Second-order perturbation theory made rigorous: a lower bound on the ⁴P energy of Ti¹⁵⁺

In Ti¹⁵⁺, N = 7 electrons move around a fixed nucleus of charge Z = 22. In atomic units their nonrelativistic Hamiltonian is H = Σ h_i + Σ 1/r_ij, with h = −½∇² − Z/r and the second sum over the 21 pairs. We bound E, the lowest energy with total spin S = 3/2, orbital angular momentum L = 1 and even parity, in the continuum and not just in a basis set. H conserves those and the z components of S and L, so we fix them all. States and levels of H always mean those of this sector. Working is shown rounded, but the final bounds have been verified in interval arithmetic from the exact integrals. Bounds on E are rounded outwards, and the windows between them come from the printed numbers. Some other working uses unrounded values, so its last digits may not match, and a number printed as zero may only be small.

Shells and pairs
The levels of h are −Z²/2n², which is −242 for the K shell (1s) and −60.5 for the L shell (2s and 2p). Call everything orthogonal to them external, or X. There h ≥ −Z²/18 = −26.9. The lowest occupation of the shells is K²L⁵, with a one-electron energy of −(13/8)Z² = −786.5. Its only ⁴P term comes from the configuration 1s² 2s 2p⁴. Call it Φ. Here are the hydrogenic pair states ψ, with the mean number of pairs that Φ has in each. The last column is the squared norm of the part of ψ/r₁₂ in which both electrons are external.
pair | number | ⟨r₁₂⟩ | ⟨1/r₁₂⟩ | both external
1s² ¹S | 1 | 0.09943 | 13.75 | 92.7
1s2s ¹S | 1/2 | 0.2805 | 5.100 | 17.6
1s2s ³S | 3/2 | 0.2846 | 4.134 | 0.478
1s2p ¹P° | 2 | 0.2322 | 5.717 | 9.14
1s2p ³P° | 6 | 0.2446 | 4.966 | 2.12
2s² ¹S | 0 | 0.3848 | 3.309 | –
2s2p ¹P° | 1/2 | 0.3058 | 4.211 | 6.21
2s2p ³P° | 7/2 | 0.4048 | 2.922 | 0.771
2p² ¹S | 1/3 | 0.3105 | 4.770 | 15.9
2p² ³P | 4 | 0.3281 | 3.609 | 1.75
2p² ¹D | 5/3 | 0.3211 | 4.073 | 6.21
The pairs 2s² ¹S and 2p² ¹S have the same symmetry. The element between them is 0.08580 for r₁₂.

The upper bound
Summed over the pairs, the repulsion is 13.75 + (1/2)·5.100 + (3/2)·4.134 + 2·5.717 + 6·4.966 + (1/2)·4.211 + (7/2)·2.922 + (1/3)·4.770 + 4·3.609 + (5/3)·4.073 = 98.9, so the hydrogenic state has the energy −687.6. With Z − q in place of Z in its orbitals, it has −(13/8)(Z² − q²) + 4.495(Z − q). That is least at q = 1.38, and gives E ≤ −690.7. Hydrogenic orbitals with the separate charges 21.6 for 1s, 20.3 for 2s and 19 for 2p, made orthogonal in order of n, give E ≤ −692.9.

Floors under the other states
Bazley's inequality says that 1/r₁₂ ≥ Π(Π r₁₂ Π)⁻¹Π for any projector Π on pair states. For each pair we may choose Π according to where the other electrons are, since that commutes with everything that acts on the pair. Take Π to project on the KK, KL or LL pair states, whichever makes the number of K electrons 2. The resulting Hamiltonian conserves the occupation of the shells. With two K electrons, each pair within the K and L shells keeps a repulsion of 1/⟨r₁₂⟩. The exception is 2s² ¹S with 2p² ¹S, whose 2 × 2 matrix has to be inverted. That gives them 2.770 and 3.432, with −0.7652 between them. All other pairs keep nothing.

In K²L⁴X, the K and L electrons must have spin 1 or 2. Of such terms, 1s² 2s² 2p² with 1s² 2p⁴ ³P keeps the least repulsion, 10.06 + 3.565 + 3·3.513 + 4.307 + 3·4.088 + 2.770 + 3.271 + 3·2.470 + 3.048 = 57.2 in 1s² 2s² 2p², likewise 61.7 in 1s² 2p⁴, and −0.4 between them. The lower eigenvalue of that matrix is 57.2. In the same way, each other occupation that occurs in the sector has a floor under its energy.
occupation | one-electron energy ≥ | lowest term | repulsion kept | floor
K²L⁴X | −752.9 | 1s² 2s² 2p² with 1s² 2p⁴ ³P | 57.2 | −695.7
K²L³X² | −719.3 | 1s² 2s² 2p with 1s² 2p³ ²P° | 40.5 | −678.8
KL⁶ | −605.0 | – | 0 | −605.0
KL⁵X | −571.4 | – | 0 | −571.4
KL⁴X² | −537.8 | – | 0 | −537.8
L⁶X | −389.9 | – | 0 | −389.9
L⁵X² | −356.3 | – | 0 | −356.3
Of the remaining occupations that symmetry doesn't rule out, K²L²X³ has the lowest floor, −658.9.
Φ itself keeps a repulsion of 79.1, for an energy of −707.4. So far, then, E ≥ −707.5.

Treating Φ exactly
We needn't give up any repulsion in Φ. Let μ = ⟨Φ|H|Φ⟩ = −687.6, and let R = (H − μ)Φ be the residual. Divide the states orthogonal to Φ into parts, such that H is at least the operator that equals μ + g_c on part c, and let w_c be the squared norm of R in that part. For a state aΦ + Σ χ_c, completing the square in each χ_c gives
⟨H − μ + x⟩ ≥ x|a|² + Σ [2 Re(a⟨χ_c|R⟩) + (x + g_c)|χ_c|²] ≥ [x − Σ w_c/(x + g_c)]|a|².
So E ≥ μ − x whenever every x + g_c is positive and x ≥ Σ w_c/(x + g_c). This is the Feshbach–Schur, or Löwdin, bound. Each gap g_c is a floor less μ.

Since Φ is an eigenstate of Σ h_i, R is just the part of (Σ 1/r_ij)Φ that is orthogonal to Φ. Its weight in K²L³X² is (1/2)·6.21 + (7/2)·0.771 + (1/3)·15.9 + 4·1.75 + (5/3)·6.21 = 28.4. Its weight in K²L⁴X can be estimated from the spherical mean Y(r) of the potential that an outer electron feels from the others. The external part of Y times its orbital has a squared norm of ⟨Y²⟩ less the part within K and L, which is 645.4 − 574.2 = 71.2 for 2s and 756.4 − 688.4 = 68.0 for 2p. That adds up to 343 over the outer electrons, and with exchange and the other moves it is 287. Its whole squared norm is the variance σ² = 508, and the lowest gap is g = −8.1. Temple's inequality needs a gap g well above zero, and is of no use here. Our inequality with a single part needs x(x − 8.1) = 508, or x = 26.9. But not all of R lies at the lowest floor. With one part for each occupation, x = 22.2:
part | weight w | gap g | w/(x + g)
K²L⁴X | 287 | −8.1 | 20.3
K²L³X² | 28.4 | 8.8 | 0.9
KL⁶ | 10.2 | 82.6 | 0.1
KL⁵X | 46.6 | 116.2 | 0.3
KL⁴X² | 40.5 | 149.8 | 0.2
L⁶X | 2.41 | 297.7 | 0.0
L⁵X² | 92.7 | 331.3 | 0.3

Step 1
We can divide a part further by the hydrogenic shell n of its external electrons, counting the continuum as n = ∞. Beyond shell n, each has h ≥ −Z²/2(n + 1)². At each step we try separating the next shell wherever we can, as far as n = 4 for one external electron and n = 3 for two.

Fixing the angular momentum l of a lone external electron fixes the parity of the others and limits their L, which can rule out their lowest term. In each part of K²L⁴X that isn't yet divided by l, we try separating the l with the most weight among those that would raise the floor.

The Hamiltonian H′ behind the floors discards D = H − H′ ≥ 0, whose mean in Φ is Δ = 98.9 − 79.1 = 19.8. With P = |Φ⟩⟨Φ|, our bound amounts to dropping (1 − P)D(1 − P). If we drop (1 − τP)D(1 − τP) instead, R is multiplied by τ, and Φ loses (1 − τ)²Δ. Writing s = Σ w_c/(x + g_c), the condition becomes x ≥ (1 − τ)²Δ + τ²s, which at the best τ is x ≥ sΔ/(s + Δ).

Of the seven divisions that we try, we list the best two.
try | x falls by
separate n = 3 in K²L⁴X | 3.0
separate l = 1 in K²L⁴X | 0.6
use the discarded repulsion | 8.0
So we use the discarded repulsion. Then x = 14.2, with s = 49.5.

Step 2
Of the seven divisions that we try, we list the best three.
try | x falls by
separate n = 3 in K²L⁴X | 1.5
separate l = 1 in K²L⁴X | 0.4
separate n = 3 in K²L³X² | 0.0
So we separate n = 3 in K²L⁴X. Then x = 12.7, with:
part | weight w | gap g | w/(x + g)
K²L⁴X with n = 3 for X | 98.8 | −8.1 | 21.4
K²L⁴X with n ≥ 4 for X | 188 | 3.7 | 11.5

Step 3
The floors don't need any repulsion in Φ. So where Π would put a pair's electron back in the L shell to make K²L⁵, we can instead project on pairs with that electron in shell n = 3. The largest eigenvalue of r₁₂ is under 13.62/Z with a K partner and 16.81/Z with an L partner, so that shell's floor in K²L⁴X rises by 22(2/13.62 + 4/16.81) = 8.5. But Φ then keeps only its KK repulsion, so Δ grows to 88.8.

Of the eight divisions that we try, we list the best three.
try | x falls by
separate l = 1 in K²L⁴X with n = 3 for X | 0.4
separate n = 4 in K²L⁴X | 0.2
separate l = 1 in K²L⁴X with n ≥ 4 for X | 0.1
let the n = 3 electron of K²L⁴X feel the repulsion | −2.6
So we separate l = 1 in K²L⁴X with n = 3 for X, for which the lowest term is 1s² 2s 2p³ ⁵S°. Then x = 12.3, with:
part | weight w | gap g | w/(x + g)
K²L⁴X with l = 1 and n = 3 for X | 83.6 | −6.7 | 15.0
K²L⁴X with l ≠ 1 and n = 3 for X | 15.2 | −8.1 | 3.6

Step 4
Of the seven divisions that we try, we list the best three.
try | x falls by
separate n = 4 in K²L⁴X | 0.2
separate l = 1 in K²L⁴X with n ≥ 4 for X | 0.1
separate n = 3 in K²L³X² | 0.1
let the n = 3 electron of K²L⁴X feel the repulsion | −2.7
So we separate n = 4 in K²L⁴X. Then x = 12.1, with:
part | weight w | gap g | w/(x + g)
K²L⁴X with n = 4 for X | 27.7 | 3.7 | 1.8
K²L⁴X with n ≥ 5 for X | 161 | 9.1 | 7.6

Step 5
Of the seven divisions that we try, we list the best three.
try | x falls by
separate l = 1 in K²L⁴X with n = 4 for X | 0.0
separate l = 1 in K²L⁴X with n ≥ 5 for X | 0.0
separate n = 3 in K²L³X² | 0.1
let the n = 3 electron of K²L⁴X feel the repulsion | −2.1
We keep a try only if it lowers x by at least 0.2, before rounding. Here none does, so we stop.

The proof
Take x = 12.2. The lowest gap of any state is −8.1, so every x + g_c is positive, and Σ w_c/(x + g_c) = 83.607/5.4508 + 15.241/4.1201 + 27.723/15.884 + 160.63/21.329 + 28.436/21.001 + 10.195/94.820 + 46.604/128.43 + 40.523/162.04 + 2.4094/309.93 + 92.726/343.54 = 30.67. With Δ = 19.82, that makes sΔ/(s + Δ) = 12.04 ≤ x. So E ≥ μ − 12.2, with μ ≥ −687.7.

Result
−699.9 ≤ E ≤ −692.9. The window of 7.0 is 7.1% of the hydrogenic state's repulsion, where Bazley's inequality alone left 14.6.